A one-dimensional mixture of two Bose gases and three Fermi gases with contact repulsion

Spinless particles fill an infinite line, with ħ = 1, total density 1 and pair potentials λc δ(x − x′). We bound the ground-state energy per particle, E, at λ = 0.02, 0.1, 1 and 2.

Species | Density | Mass | c with A | c with B | c with C | c with D | c with E
A (boson) | 0.2 | 1 | 5 | 3 | 3 | 0 | 1
B (boson) | 0.1 | 1 | 3 | 4 | 2 | 0 | 1
C (fermion) | 0.1 | 1 | 3 | 2 | – | 2 | 1
D (fermion) | 0.3 | 1 | 0 | 0 | 2 | – | 1
E (fermion) | 0.3 | 1 | 1 | 1 | 1 | 1 | –

Bounds on E and e(γ) are rounded outwards (lower ones down, upper ones up). Gaps come from the printed numbers.

A Lieb–Liniger gas of density n, inverse mass μ and coupling g has the energy density μn³e(γ)/2, with γ = g/(μn). Here e rises from γ at weak coupling to π²/3, and is enclosed from its integral equation, at the unrounded γ. The lowest state of any symmetry is bosonic, so this is a lower bound for any set of species that share μ and g. Split H into such pieces, where the μ's of those that hold a species add to at most its 1/mass, and the g's of those that hold a pair to at most its λc. The pieces' energies add to a lower bound. Like fermions never meet, so their coupling counts as ∞.

λ | Piece | n | μ | g | γ | e(γ) ≥ | Energy
0.02 | ABCE | 0.7 | 0.0047 | 0.0051 | 1.55 | 0.88254 | 0.00071
0.02 | ABC | 0.4 | 0.18 | 0.0349 | 0.485 | 0.35656 | 0.00205
0.02 | ABE | 0.6 | 0.011 | 0.0149 | 2.26 | 1.1363 | 0.00135
0.02 | CDE | 0.7 | 0.0075 | 0.0149 | 2.84 | 1.3086 | 0.00168
0.02 | AB | 0.3 | 0.18 | 0.0051 | 0.0944 | 0.082704 | 0.00020
0.02 | AC | 0.3 | 0.075 | 0.02 | 0.889 | 0.58352 | 0.00059
0.02 | CD | 0.4 | 0.0073 | 0.0251 | 8.60 | 2.2006 | 0.00051
0.02 | DE | 0.6 | 0.002 | 0.0051 | 4.25 | 1.6343 | 0.00035
0.02 | A | 0.2 | 0.5493 | 0.02 | 0.182 | 0.15122 | 0.00033
0.02 | B | 0.1 | 0.6243 | 0.02 | 0.320 | 0.25000 | 0.00008
0.02 | C | 0.1 | 0.7255 | ∞ | ∞ | 3.2898 | 0.00119
0.02 | D | 0.3 | 0.9832 | ∞ | ∞ | 3.2898 | 0.04367
0.02 | E | 0.3 | 0.9748 | ∞ | ∞ | 3.2898 | 0.04329
So E ≥ 0.0960.
0.1 | ABC | 0.4 | 0.56 | 0.2 | 0.893 | 0.5855 | 0.01049
0.1 | ABE | 0.6 | 0.072 | 0.1 | 2.31 | 1.154 | 0.00897
0.1 | CDE | 0.7 | 0.05 | 0.1 | 2.86 | 1.313 | 0.01126
0.1 | AC | 0.3 | 0.2 | 0.1 | 1.67 | 0.9283 | 0.00251
0.1 | CD | 0.4 | 0.029 | 0.1 | 8.62 | 2.202 | 0.00204
0.1 | A | 0.2 | 0.168 | 0.1 | 2.98 | 1.345 | 0.00090
0.1 | B | 0.1 | 0.368 | 0.1 | 2.72 | 1.275 | 0.00023
0.1 | C | 0.1 | 0.161 | ∞ | ∞ | 3.289 | 0.00026
0.1 | D | 0.3 | 0.921 | ∞ | ∞ | 3.289 | 0.04089
0.1 | E | 0.3 | 0.878 | ∞ | ∞ | 3.289 | 0.03898
So E ≥ 0.1165.
1 | ABC | 0.4 | 0.49 | 2 | 10.2 | 2.324 | 0.0364
1 | ABE | 0.6 | 0.509 | 1 | 3.27 | 1.421 | 0.0781
1 | CDE | 0.7 | 0.4 | 1 | 3.57 | 1.491 | 0.1023
1 | CD | 0.4 | 0.11 | 1 | 22.7 | 2.783 | 0.0098
1 | A | 0.2 | 0.001 | 2 | 10000 | 3.288 | 0.00001
1 | B | 0.1 | 0.001 | 1 | 10000 | 3.288 | 2×10⁻⁶
1 | D | 0.3 | 0.49 | ∞ | ∞ | 3.289 | 0.0218
1 | E | 0.3 | 0.091 | ∞ | ∞ | 3.289 | 0.0040
So E ≥ 0.252. Unused coupling: AC 1.
2 | ABC | 0.4 | 0.44 | 3.85 | 21.9 | 2.765 | 0.0389
2 | ABE | 0.6 | 0.53 | 2 | 6.29 | 1.956 | 0.1120
2 | CDE | 0.7 | 0.47 | 2 | 6.08 | 1.929 | 0.1555
2 | AB | 0.3 | 0.03 | 0.147 | 16.3 | 2.619 | 0.0011
2 | CD | 0.4 | 0.09 | 2 | 55.6 | 3.065 | 0.0088
2 | D | 0.3 | 0.44 | ∞ | ∞ | 3.289 | 0.0195
So E ≥ 0.335. Unused coupling: AA 4.003, AB 0.003, AC 2.15, BB 2.003, BC 0.15.

From above, a group of species shares one Lieb–Liniger wavefunction, with μ averaged over its particles and g over its pairs. Groups that overlap are independent, and add the mean field λc n n′ for each two of their species. Separate domains divide the line; n is then the density inside one, and its energy is weighted by its share.

λ | Group | Domain (share) | n | μ | g | γ | e(γ) ≤ | Energy
0.02 | AB | 1 (1) | 0.3 | 1 | 0.08 | 0.267 | 0.2129 | 0.00287
0.02 | C | 1 (1) | 0.1 | 1 | ∞ | ∞ | 3.290 | 0.00165
0.02 | D | 1 (1) | 0.3 | 1 | ∞ | ∞ | 3.290 | 0.04442
0.02 | E | 1 (1) | 0.3 | 1 | ∞ | ∞ | 3.290 | 0.04442
Mean field adds 0.00700, so E ≤ 0.1004.
0.1 | AB | 1 (1) | 0.3 | 1 | 0.4 | 1.33 | 0.7925 | 0.01070
0.1 | C | 1 (1) | 0.1 | 1 | ∞ | ∞ | 3.290 | 0.00165
0.1 | D | 1 (1) | 0.3 | 1 | ∞ | ∞ | 3.290 | 0.04442
0.1 | E | 1 (1) | 0.3 | 1 | ∞ | ∞ | 3.290 | 0.04442
Mean field adds 0.03500, so E ≤ 0.1362.
1 | AB | 1 (0.83) | 30/83 | 1 | 4 | 11.1 | 2.382 | 0.0467
1 | D | 1 (0.83) | 30/83 | 1 | ∞ | ∞ | 3.290 | 0.0645
1 | E | 1 (0.83) | 30/83 | 1 | ∞ | ∞ | 3.290 | 0.0645
1 | C | 2 (0.17) | 10/17 | 1 | ∞ | ∞ | 3.290 | 0.0569
Mean field adds 0.2169, so E ≤ 0.450.
2 | AB | 1 (0.52) | 15/26 | 1 | 8 | 13.9 | 2.526 | 0.1261
2 | D | 1 (0.52) | 15/26 | 1 | ∞ | ∞ | 3.290 | 0.1643
2 | C | 2 (0.48) | 5/24 | 1 | ∞ | ∞ | 3.290 | 0.0071
2 | E | 2 (0.48) | 0.625 | 1 | ∞ | ∞ | 3.290 | 0.1928
Mean field adds 0.1250, so E ≤ 0.616.

Method | λ = 0.02 | λ = 0.1 | λ = 1 | λ = 2
E ≥, pieces of one species (0.04 s per λ) | 0.0922 | 0.0961 | 0.103 | 0.104
E ≥, pieces of up to two species (0.1 s) | 0.0949 | 0.1101 | 0.202 | 0.249
E ≥, pieces of up to three species (0.2 s) | 0.0960 | 0.1165 | 0.252 | 0.335
E ≥, pieces of up to four species (0.3 s) | 0.0960 | 0.1165 | 0.252 | 0.335
E ≥, pieces of up to five species (0.2 s) | 0.0960 | 0.1165 | 0.252 | 0.335
E ≤, all independent | 0.1005 | 0.1372 | 0.514 | 0.925
E ≤, one group | 1.6450 | 1.6450 | 1.645 | 1.645
E ≤, all apart | 0.7052 | 0.8728 | 1.332 | 1.461
E ≤, best grouping | 0.1004 | 0.1362 | 0.450 | 0.616
best gap/upper bound | 4.4% | 14% | 44% | 46%